Weighted cluster bounds for the Kondo lattice model on the ladder with decorated rungs at n = 7/9

Spin-½ electrons move on an infinite one-dimensional lattice with sites A, B and C in each cell. Each site i also has a localized spin ½, labelled i′. Each cell's bonds, with the far end's cell offset in brackets, are of two types:
  α (legs): A–A(1), C–C(1)
  β (rungs): A–B, B–C
Coordination numbers are 3 for A and C, and 2 for B.

  H = −Σ_bonds t T_ij + Σ_sites J_K S_i·S_i′,

with T_ij = Σ_σ (c†_iσ c_jσ + h.c.), n_i = n_i↑ + n_i↓ and S_i the spin at i. Here t = 1 and J_K = 1. There are n = 7/9 electrons per site, or 7/3 per cell, and e is the ground-state energy per site. How well do clusters of 2 to 5 sites, and stars, bound e from below?

Bounds are rounded outwards (lower ones down, upper ones up), and levels are rounded down unless marked “about”. Unless stated otherwise, gaps and percentages come from the printed numbers.

Single bonds. Sharing each site's terms equally among its bonds writes H − μ Σ n_i, with μ = −2, as a sum of two-site operators h.
  α, 2 per cell (1 = A, 2 = A): h = −T_12 + (1/3)(S_1·S_1′ + S_2·S_2′) + (2/3)(n_1 + n_2). With N = 0 to 4 electrons the lowest levels are 0, 7/12 − (1/6)√43 ≥ −0.5096, −0.6915, 23/12 − (1/6)√43 ≥ 0.8237 and 8/3.
  β, 2 per cell (1 = A, 2 = B): h = −T_12 + (1/3) S_1·S_1′ + 0.5 S_2·S_2′ + (2/3) n_1 + n_2. The levels are 0, −0.3977, −0.3998, 1.2358 and 10/3.
A cell has ⟨Σ n_i⟩ = 7/3, so e ≥ [2 × (−0.6915) + 2 × (−0.3998) − 2 × 7/3]/3 ≥ −2.2831.

Stars. Give each site its own terms, with μ = −0.5, and half of each of its bonds. Its neighbours then enter through a single orbital 2, with hopping ½√(Σt²).
  A and C: Σt² = 3 × 1², so h = −√0.75 T_12 + S_1·S_1′ + 0.5 n_1, with lowest levels 0, −1, −1.3676, 0.375 − 0.125√73 ≥ −0.6931 and 1 for N = 0 to 4.
  B: Σt² = 2 × 1², so h = −√0.5 T_12 + S_1·S_1′ + 0.5 n_1, with lowest levels 0, −0.125 − 0.125√33 ≥ −0.8431, −1.0802, 0.375 − 0.125√57 ≥ −0.5688 and 1 for N = 0 to 4.
So e ≥ [2 × (−1.3676) − 1.0802 − 0.5 × 7/3]/3 ≥ −1.6607.

Upper bounds come from trial states. Uncorrelated sites, filled at random so as to minimize just the on-site terms, have energy −7/12. A Fermi sea among frozen local spins in a doubled cell (a net spin of 0.14 per site, densities that differ by up to 0.05 on equivalent sites) gives e ≤ −1.3672. Matrix-product states of bond dimension 16, 40 and 100 give e ≤ −1.3253, −1.3991 and −1.4236, the last with Sᶻ = 1/3 per cell. A gap is the distance from a lower bound to −1.4236, relative to the energy −7/12 + 1.4236 ≈ 0.8403 gained over the uncorrelated sites.

Anderson's clusters. Averaging a ground state over the lattice's symmetries keeps its energy and gives equivalent terms equal means. The equivalent sites are A ~ C. So if a cluster operator h has the same total coefficient, for each type of term, as one cell of H − μ Σ n_i, then 3e − (7/3)μ = ⟨h⟩, which is at least the lowest level λ of h over all sectors of particle number and Sᶻ. Each bound has its own best μ, and a cluster's means refer to a mixture of the lowest states of h with the right density. The table gives the lower bound on e when each total is shared equally, and when the shares are optimized. Sites are named by position, so B1 is site B of cell 1.
row | sites | shape | bonds | largest sector | equal weights | optimized | gap | seconds
(a) | A0 B0 A1 | path | 1α 1β | 56 | −1.9804 | −1.9379 | 61% | <0.1
(b) | A0 B0 C0 A1 | path | 1α 2β | 346 | −2.0073 | −1.8890 | 55% | 0.4
(c) | A0 A1 B1 A2 | star | 2α 1β | 346 | −1.8514 | −1.6695 | 29% | 0.3
(d) | A0 B0 C0 A1 C1 | path | 2α 2β | 2252 | −1.8710 | −1.8479 | 50% | 2
(e) | A0 A1 B1 C1 A2 | tree | 2α 2β | 2252 | −1.7733 | −1.6098 | 22% | 2
With equal weights (b) and (d) each lose to some smaller cluster. Optimized, (c) with 4 sites beats every equal-weight row.

Number the sites as listed, from 1. Row (a) has bonds α 13, β 12. Its optimized weights, at μ = −0.7, round to
  h = −2 T_13 − 2 T_12 + 1.56 S_1·S_1′ + 0.44 S_3·S_3′ + S_2·S_2′ + 1.25 n_1 + 0.15 n_3 + 0.7 n_2.
With 0, 1, 2, … electrons the lowest levels are about 0.00, −2.63, −4.179, −4.183, −3.34, −0.25, 4.20. The proved minimum gives e ≥ [−4.1827 − 0.7 × 7/3]/3 ≥ −1.9387. A separate certificate, not shown, has less rounded coefficients, and its own minimum over all particle numbers gives −1.9379.

Row (b) has bonds α 14, β 12 23. Its optimized weights, at μ = −1.02, round to
  h = −2 T_14 − 1.49 T_12 − 0.51 T_23 + 1.69 S_1·S_1′ + 0.04 S_3·S_3′ + 0.27 S_4·S_4′ + S_2·S_2′ + 1.27 n_1 + 0.09 n_3 + 0.68 n_4 + 1.02 n_2.
The levels are about 0.00, −2.16, −3.15, −3.288, −3.284, −2.64, −1.16, 1.78, 6.12. The proved minimum gives e ≥ [−3.2876 − 1.02 × 7/3]/3 = −1.8892. A separate certificate with less rounded coefficients gives −1.8890.

Row (c) has bonds α 12 24, β 23. Its optimized weights, at μ = −0.79, round to
  h = −2(T_12 + T_24)/2 − 2 T_23 + 2 S_2·S_2′ + S_3·S_3′ + 1.58 n_2 + 0.79 n_3.
The levels are about 0.00, −2.22, −3.165, −3.165, −3.165, −3.165, −2.63, 0.15, 4.74. The proved minimum gives e ≥ [−3.1654 − 0.79 × 7/3]/3 ≥ −1.6696. A separate certificate with less rounded coefficients gives −1.6695.

Row (e) has bonds α 12 25, β 23 34. In its certificate, at μ = −0.65, h is the sum over rows of the coefficient times the average of the operators.
operators | equal share | mean at equal shares (uncertified) | optimized coefficient, rounded
T_ij on β bonds, total −2:
  T_23 | 1/2 | 0.78 | −1.56
  T_34 | 1/2 | 1.53 | −0.44
S_i·S_i′ on A and C, total 2:
  S_1·S_1′, S_5·S_5′ | 1/2 | −0.16 | 0.01
  S_2·S_2′ | 1/4 | −0.04 | 1.93
  S_4·S_4′ | 1/4 | −0.25 | 0.06
n_i on A and C, total 1.3:
  n_1, n_5 | 1/2 | 0.54 | 0.01
  n_2 | 1/4 | 0.97 | 1.19
  n_4 | 1/4 | 1.05 | 0.1
The terms that leave no choice add −2(T_12 + T_25)/2 + S_3·S_3′ + 0.65 n_3.
The levels are about 0.00, −2.14, −3.07, −3.314, −3.314, −3.311, −3.304, −3.00, −2.29, −0.03, 3.90. The proved minimum gives e ≥ [−3.3136 − 0.65 × 7/3]/3 ≥ −1.6101. A separate certificate with less rounded coefficients gives −1.6098. Equal weights let ⟨T_34⟩ exceed ⟨T_23⟩ by 0.75, and the optimum brings both to about 1.07.

Reweighting (e) gains 0.1635, or 47% of its gap at equal weights. By the unrounded bounds of separate runs, reweighting only T_ij gives 26% of that gain, only n_i gives 25% and only S_i·S_i′ gives 12%. Reweighting all but T_ij gives 55%, all but n_i gives 62% and all but S_i·S_i′ gives 41%.

The gap 0.1862 of (e) splits among the terms of H by the difference of their uncertified means:
term | coefficient per site | mean in the bound | in the best trial state | part of the gap
T_ij on α bonds | −2/3 | 1.0730 | 0.8581 | 0.1433
T_ij on β bonds | −2/3 | 1.0665 | 0.9729 | 0.0624
S_i·S_i′ on A and C | 2/3 | −0.1322 | −0.1542 | −0.0147
S_i·S_i′ on B | 1/3 | −0.2859 | −0.3004 | −0.0048

Result: −1.6098 ≤ e ≤ −1.4236, a gap of 22%. The lower bound comes from the separate certificate for row (e). The best mean-field energy found, −1.3672, is too high by 0.0564 to 0.2426.